One electron in BeH₂⁵⁺, with neighbouring nuclei 0.5 bohr apart

Nuclei of charges 1, 4 and 1 are fixed in that order on a line, 0.5 bohr apart. In atomic units and in the continuum, an electron has h = −∇²/2 − Σ Zₖ/rₖ. Bound its lowest level E.

Final and intermediate bounds are rounded outwards (lower ones down, upper ones up), with their coefficients and those of P rounded in the safe direction. Gaps come from the printed bounds.

1. The united atom. With kinetic shares 1/6, 2/3, 1/6, h is an average of atoms of charge 6, so E ≥ −6²/2 = −18.

2. One function on each nucleus. With K = (κ² − ∇²)/2, each 1/rₖ is K/κ on e^(−κrₖ) and at most K/(2κ) on its K-orthogonal complement (Coulomb Sturmians). In K's inner product their normalized overlap is S = (1 + κd)e^(−κd) at distance d. So h's nth level is at least −κ²/2 if Σ Zₖ + λₙ ≤ 2κ, where λₙ is the nth largest eigenvalue of SₖₗZₗ.
At κ = 5.11, S is at most 0.2762 (d = 0.5) and 0.0369 (d = 1), and λ₁ is at most the largest row sum with the weights 0.35, 1, 0.35:
nuclei 1 and 3: 1 + (4·0.2762 + 0.35·0.0369)/0.35 ≤ 4.194
nucleus 2: 4 + 0.7·0.2762 ≤ 4.194
As 6 + 4.194 ≤ 2·5.11, E ≥ −5.11²/2 ≥ −13.06.

3. Sharing between pairs of nuclei. Take a charge 1 from each end of 1–2, 2–3, and share the kinetic energy in proportion to charge. That makes h an average of diatomics h′ with charges 3 and 3, and of atoms of charge 6 with weight 1/3. Let R be a diatomic's length, and r₁ and r₂ the distances to its ends. Put ξ = (r₁ + r₂)/R, η = (r₂ − r₁)/R, x = η² and ψ = (ξ + c)^σ·e^(−pξ)P(x), with σ = 6R/(2p) − 1. Then h′ψ/ψ + 2p²/R² = (GP/P − f)/(2r₁r₂), where y = 1/(ξ + c),
f = σ[2pc + σ + 1 − 2(p(c² − 1) + cσ)y + (σ − 1)(c² − 1)y²] and GP = (1 − x)(p²P − 2P′ − 4xP″) + 4xP′.
By Barta's inequality, P > 0 and GP ≥ P·max f prove that h′ is at least −2p²/R². P comes from the power series, and a polynomial is nonnegative on [0, 1] if its coefficients' running sums are.
R = 0.5, p = 1.19: σ = 3/2.38 − 1 ≈ 0.26050, and c = 0.9 gives f ≤ 0.887 − 0.004y + 0.037y² ≤ 0.896 for 0 < y ≤ 1/1.9. P = 1 + 0.26x + 0.02x² has GP − 0.896P = 0.0001 + 0.039126x + 0.042216x² − 0.028322x³, with running sums 0.0001, 0.039226, 0.081442, 0.05312. So h′ ≥ −2·1.19²/0.5² ≥ −11.33.
Hence E ≥ −(1/3)·18 − (2/3)·11.33 = −2033/150 ≥ −13.56.

4. A trial state. Put e^(−s) at nucleus 2, with s = 4.2r. Its kinetic energy is (1/2)·4.2², and its potential is 4.2·v(s), with v = 1/s − (1/s + 1)e^(−2s).
Charge 4 at the centre: v = 1.
Charge 2 at distance 0.5: s = 2.1 and v ≥ 0.45405.
So E ≤ (1/2)·4.2² − 4.2·(4 + 2·0.45405) ≤ −11.79.

Result: −13.06 ≤ E ≤ −11.79. Relative to the trial state's total binding, 11.79, the gaps are 52.7% (united atom), 10.8% (Sturmians) and 15.0% (pairs of nuclei). A Gaussian basis gives −11.85 (uncertified), 1.21 above the lower bound and 0.06 below the upper. The nuclei repel by 8/0.5 + 1 = 17, so the total is at least 3.94, above the −8 of separated nuclei.

Second case. Nuclei of charges 1, 4 and 1 are fixed in that order on a line, 0.8 bohr apart.

1. The united atom. As in the last case.

2. One function on each nucleus.
At κ = 5.02, S is at most 0.0905 (d = 0.8) and 0.0030 (d = 1.6), and λ₁ is at most the largest row sum with the weights 0.12, 1, 0.12:
nuclei 1 and 3: 1 + (4·0.0905 + 0.12·0.0030)/0.12 ≤ 4.020
nucleus 2: 4 + 0.24·0.0905 ≤ 4.022
As 6 + 4.022 ≤ 2·5.02, E ≥ −5.02²/2 ≥ −12.61.

3. A ball around each nucleus. For any vector field F, −∇² ≥ div F − F². Take F outward, of size Z(1 − x²) with x = r/a, in disjoint balls of radius a, and zero outside. In a ball that leaves the potential −W, with W ≤ Z²(1 − x²)²/2 + 2Zx/a + Σ Zₖ/(dₖ − ax), summed over the other nuclei at distances dₖ. That sum is convex, so it lies below its chord. The resulting quartic is convex for x ≥ 0.6, and below that x² − x⁴/2 ≥ 0.82x². Outside the balls the attraction is harmonic, so it peaks on a surface, where it's below W. Hence E ≥ −max W.
Nuclei 1 and 3, a = 0.28: the chord runs from 4/0.8 + 1/1.6 = 5.625 to 4/0.52 + 1/1.32 ≤ 8.450, so
W ≤ 6.125 + 9.968x − x² + x⁴/2 ≤ max(6.125 + 0.6·9.968 − 0.36·0.82, 15.593) ≤ 15.60.
Nucleus 2, a = 0.52: the chord runs from 2/0.8 = 2.5 to 2/0.28 ≤ 7.143, so
W ≤ 10.5 + 20.03x − 16x² + 8x⁴ ≤ max(10.5 + 0.6·20.03 − 0.36·13.12, 22.53) = 22.53.
So E ≥ −22.53.

4. A trial state. Put e^(−s) at nucleus 2, with s = 4r. Its kinetic energy is (1/2)·4², and its potential is 4·v(s), with v = 1/s − (1/s + 1)e^(−2s).
Charge 4 at the centre: v = 1.
Charge 2 at distance 0.8: s = 3.2 and v ≥ 0.31031.
So E ≤ (1/2)·4² − 4·(4 + 2·0.31031) ≤ −10.48.

Result: −12.61 ≤ E ≤ −10.48. Relative to the trial state's total binding, 10.48, the gaps are 71.8% (united atom), 20.3% (Sturmians) and 115% (balls). The nuclei repel by 8/0.8 + 1/1.6 ≥ 10.62, so the total is at least −1.99, above the −8 of separated nuclei.

Third case. Nuclei of charges 1, 4 and 1 are fixed in that order on a line, 1.2 bohr apart.

1. The united atom. As in the last case.

2. One function on each nucleus.
At κ = 5.01, S is at most 0.0172 (d = 1.2) and 0.0001 (d = 2.4), and λ₁ is at most the largest row sum with the weights 0.023, 1, 0.023:
nuclei 1 and 3: 1 + (4·0.0172 + 0.023·0.0001)/0.023 ≤ 3.992
nucleus 2: 4 + 0.046·0.0172 ≤ 4.001
As 6 + 4.001 ≤ 2·5.01, E ≥ −5.01²/2 ≥ −12.551.

3. A ball around each nucleus.
Nuclei 1 and 3, a = 0.42: the chord runs from 4/1.2 + 1/2.4 = 3.75 to 4/0.78 + 1/1.98 ≤ 5.634, so
W ≤ 4.25 + 6.646x − x² + x⁴/2 ≤ max(4.25 + 0.6·6.646 − 0.36·0.82, 10.396) = 10.396.
Nucleus 2, a = 0.78: the chord runs from 2/1.2 ≤ 1.667 to 2/0.42 ≤ 4.762, so
W ≤ 9.667 + 13.36x − 16x² + 8x⁴ ≤ max(9.667 + 13.36²/(4·13.12), 15.027) = 15.027.
So E ≥ −15.027.

4. A trial state. Put e^(−s) at nucleus 2, with s = 4r. Its kinetic energy is (1/2)·4², and its potential is 4·v(s), with v = 1/s − (1/s + 1)e^(−2s).
Charge 4 at the centre: v = 1.
Charge 2 at distance 1.2: s = 4.8 and v ≥ 0.20825.
So E ≤ (1/2)·4² − 4·(4 + 2·0.20825) = −9.666.

Result: −12.551 ≤ E ≤ −9.666. Relative to the trial state's total binding, 9.666, the gaps are 86.2% (united atom), 29.8% (Sturmians) and 55.5% (balls). The nuclei repel by 8/1.2 + 1/2.4 ≥ 7.083, so the total is at least −5.468, above the −8 of separated nuclei.